A copper complex with 10 nuclei, in a field

An electron spin 1/2 has H = 300 Sᶻ + Σ A S·I (model values, MHz) with 8 × ¹⁴N (I = 1, A = 2), 1 × ¹⁴N (I = 1, A = 1) and 1 × ⁶³Cu (I = 3/2, A = −40). Bound the lowest energy E at M = Sᶻ + Σ Iᶻ = −7, 0 and 8.

Bounds are rounded outwards (lower ones down, upper ones up), and the pieces' minima and the coefficients in Hψ/ψ are rounded down. Gains and percentages come from the printed bounds.

A star of bonds has no sign problem, so by Perron–Frobenius each group's total spin K is maximal in the lowest state, K = (8, 1, 3/2). Give each a piece A S·K + βSᶻ − μm, with m = Sᶻ + Kᶻ. These sum to H − μM if Σβ = 300 + 2μ, and then E ≥ μM + the sum of their minima. Their lower Breit–Rabi levels are −A/4 − μm − ½√(A²(K+½)² + 2Aβm + β²), or AK/2 ± β/2 − μm in the stretched states m = ±(K+½). With μ = 0, β = (255, 45, 0) gives E ≥ −135.560 − 23.011 − 30.000 = −188.571 at every M.

Barta's bound is E ≥ min Hψ/ψ for any ψ > 0, with the off-diagonal elements made negative. View a group as 2K qubits with n up, and take ψ = Π zⁿ. To the diagonal energy, flip-flops add −Σ|A|z(2K − n)/2 with the electron up, and −Σ|A|n/(2z) with it down.

M = −7. The basis state Sᶻ = −1/2, Kᶻ = (−4, −1, −3/2) gives E ≤ −(300 − 2×4 − 1×1 + 40×3/2)/2 = −175.5. With μ = −1.033 the minima are:
  A = 2, β = 301.01, at m = −9/2: −0.5 − 4.6485 − ½√(17² − 5418.18 + 301.01²) ≥ −151.332
  A = 1, β = 0.904, at m = −1/2: −0.25 − 0.5165 − ½√(1.5² − 0.904 + 0.904²) ≥ −1.502
  A = −40, β = −3.98, at m = −1: 10 − 1.033 − ½√(80² − 318.4 + 3.98²) ≥ −30.077
So E ≥ −151.332 − 1.502 − 30.077 + 7.231 = −175.68. With z = (17.89, 0.8997, 1), Hψ/ψ is at least:
  electron up, Σn = 3: −175.64 + 18.89n₁ + 0.949n₂, least at (0, 0, 3): −175.64
  electron down, Σn = 4: −171.5 − 1.056n₁ − 1.056n₂, least at (4, 0, 0): −175.724
So E ≥ −175.724 by Barta. Diagonalizing 20 states certifies [−175.677967, −175.677966], with ⟨Kᶻ⟩ ≈ (−4.00, −1.00, −1.50).

M = 0. The basis state Sᶻ = −1/2, Kᶻ = (3, −1, −3/2) gives E ≤ −(300 + 2×3 − 1×1 + 40×3/2)/2 = −182.5. With μ = −0.985 the minima are:
  A = 2, β = 300.78, at m = 5/2: −0.5 + 2.4625 − ½√(17² + 3007.8 + 300.78²) ≥ −151.144
  A = 1, β = 1.05, at m = −3/2 (stretched): 0.5 − 0.525 − 1.4775 ≥ −1.503
  A = −40, β = −3.8, at m = −2 (stretched): −30 + 1.9 − 1.97 ≥ −30.070
So E ≥ −151.144 − 1.503 − 30.070 = −182.717. With z = (27, 1, 1), Hψ/ψ is at least:
  electron up, Σn = 10: −321.5 + 28n₁ + n₂, least at (5, 2, 3): −179.5
  electron down, Σn = 11: −171.5 − 1.038n₁ − n₂, least at (11, 0, 0): −182.918
So E ≥ −182.918 by Barta. Diagonalizing 24 states certifies [−182.715682, −182.715681], with ⟨Kᶻ⟩ ≈ (3.00, −1.00, −1.50).

M = 8. The basis state Sᶻ = −1/2, Kᶻ = (8, 1, −1/2) gives E ≤ −(300 + 2×8 + 1×1 + 40×1/2)/2 = −168.5. With μ = 18 the minima are:
  A = 2, β = 24, at m = 15/2: −0.5 − 135 − ½√(17² + 720 + 24²) ≥ −155.407
  A = 1, β = 17, at m = 1/2: −0.25 − 9 − ½√(1.5² + 17 + 17²) ≥ −18.029
  A = −40, β = 295, at m = −1: 10 + 18 − ½√(80² + 23600 + 295²) ≥ −143.045
So E ≥ −155.407 − 18.029 − 143.045 + 144 = −172.481. With z = (99.17, 199.3, 6.008), Hψ/ψ is at least:
  electron up, Σn = 18: −1975 + 100.17n₁ + 100.15n₂ + 100.16n₃, least at (13, 2, 3): −172.01
  electron down, Σn = 19: −171.5 − 1.011n₁ − 0.503n₂ + 16.671n₃, least at (16, 2, 1): −172.011
So E ≥ −172.011 by Barta. Diagonalizing 15 states certifies [−171.8901, −171.8900], with ⟨Kᶻ⟩ ≈ (8.00, 1.00, −0.51).

Each bound's distance from the upper end of E's enclosure, relative to that end's gain below the basis state. The last two bounds optimize a log ψ that is quadratic in the n's:
M | gain | pieces | Barta | quadratic, lower | quadratic, upper
−7 | 0.177966 | 1.1% | 26% | −175.677968 (<0.01%) | −175.677966 (<0.01%)
0 | 0.215681 | 0.61% | 94% | −182.715683 (<0.01%) | −182.715681 (<0.01%)
8 | 3.39 | 17% | 3.6% | −171.903 (0.38%) | −171.8900 (<0.01%)